Completing the square for H₆⁵⁺ as a square bipyramid

Nuclei 1–4 (charge 1) are at height z = 0, 0.84 from the z axis, at azimuths 0°, 90°, 180° and 270°; nucleus 5 (charge 1) is at (0,0,0.72); nucleus 6 (charge 1) is at (0,0,−0.72). They are held fixed. An electron in ℝ³, at distances r₁, …, r₆ from them, has H = −½Δ − 1/r₁ − … − 1/r₆ in atomic units. We bound its ground energy E from below by an inequality that holds point by point.

Bounds are rounded outwards (lower ones down, upper ones up). Gaps, and the percentages of them closed, come from the printed numbers.

For any real vector field F, ‖∇ψ + Fψ‖² ≥ 0 shows that E is at least the infimum of W = V + ½div F − ½|F|², V being H's potential. With unit vectors uᵢ pointing away from the nuclei, div uᵢ = 2/rᵢ. So F = u₁ + u₂ + u₃ + u₄ + u₅ + u₆ cancels V exactly, but reaches |F| = 6 far away and proves only E ≥ −18.

The point group D₄h makes the sites within {1–4} and {5,6} equivalent. The distances are
site | to 1 | to 2 | to 3 | to 4 | to 5 | to 6
1 | 0 | 1.19 | 1.68 | 1.19 | 1.11 | 1.11
5 | 1.11 | 1.11 | 1.11 | 1.11 | 0 | 1.44

Keep those cusps but let F = Σ fᵢuᵢ weaken with tᵢ = rᵢ/(rᵢ + 1). Then V + ½div F = Σ [(fᵢ − Zᵢ)/rᵢ + ½uᵢ·∇fᵢ], Zᵢ being the charges. Tuning the coefficients, and then searching among round ones nearby, gives
f₁ = 1 − 1.8t₁ − 2.6t₁² + 0.4t₁(t₂+t₄) + 0.3t₁t₃ + t₁(t₅+t₆),
f₅ = 1 − 1.1t₅ − 1.7t₅² + 1.2t₅(t₁+t₂+t₃+t₄) − 0.8t₅t₆,
and the others by symmetry. Far away every t is 1, so Σ fᵢ = 4×(−0.3) + 2×2.2 = 3.2 and W = −5.12. At some nearer points, in floating point, with W from the two rounded columns before it:
point | all tᵢ | all fᵢ | V + ½div F | ½F² | W
centroid | 0.46 0.46 0.46 0.46 0.42 0.42 | 0.25 0.25 0.25 0.25 1.02 1.02 | −5.397 | 0.000 | −5.397
midway 1–5 | 0.36 0.50 0.57 0.50 0.36 0.54 | 0.55 0.15 −0.06 0.15 1.06 1.01 | −4.638 | 0.580 | −5.218
midway 1–2 | 0.37 0.37 0.57 0.57 0.48 0.48 | 0.53 0.53 −0.04 −0.04 0.98 0.98 | −4.613 | 0.683 | −5.296
1 beyond 1, seen from the centroid | 0.50 0.67 0.73 0.67 0.66 0.66 | 0.49 −0.02 −0.22 −0.02 1.21 1.21 | −1.850 | 3.111 | −4.961
1 beyond 5, seen from the centroid | 0.66 0.66 0.66 0.66 0.50 0.71 | −0.04 −0.04 −0.04 −0.04 1.32 1.32 | −1.805 | 3.146 | −4.951
At a nucleus W stays finite, but can depend on the direction of approach: −4.64 ± 0.36 at 1 and −4.50 ± 0.67 at 5. The lowest value that a search finds is −5.423, at the distances 1.3, 1.3, 1.3, 1.3, 0.24, 1.7 from the nuclei. Points prove nothing between them, so interval arithmetic covers space, up to symmetry, with about 30000 boxes, and proves W ≥ −5.43 in all of them and beyond. Hence E ≥ −5.43.

W is concave in the coefficients, so tuning them is a convex problem. The proved floors below come from unrounded coefficients, tuned with a penalty on their size and a margin far away to spare boxes; the last column is the optimum without those, on sample points and uncertified. If ten million boxes give no proof, the penalty is raised, and the table counts only the last try. Gaps are measured from the top of −5.24386 ≤ E ≤ −5.24323, which 20 Sturmian shells give in 1.9 s.
terms in fᵢ | coefficients | E ≥ | gap/(−E) | boxes | time | optimum
tᵢ | 2 | −7.74 | 48% | 1000 | 0.2 s | −7.71
up to tᵢ² | 4 | −7.19 | 37% | 3000 | 0.2 s | −7.11
up to tᵢ⁴ | 8 | −5.83 | 11% | 20000 | 0.3 s | −5.80
up to tᵢ², tᵢtⱼ | 9 | −5.4 | 3.0% | 90000 | 1.0 s | −5.39
up to tᵢ³, tᵢtⱼ | 11 | −5.305 | 1.2% | 2000000 | 7.5 s | −5.303
up to tᵢ⁴, tᵢtⱼ, tᵢ²tⱼ, tᵢtⱼ² | 23 | −5.258 | 0.28% | 3000000 | 12 s | −5.255

From the optimum −7.11, two more powers of tᵢ close 70% of the gap, and the products tᵢtⱼ instead close 92%. In the second row, 56% of the optimum's Lagrange multipliers sit within 0.05 of {1–4}, where W swings over −5.57 ± 1.54 with the direction. With the products that swing is ± 0.18. Leaving out one product and its symmetric partners lowers the optimum −5.39 to −5.43 for t₁t₅ (1.11 apart), but widens the fourth row's optimal gap by under a fifth for t₁t₂ (1.19 apart), t₁t₃ (1.68 apart) or t₅t₆ (1.44 apart).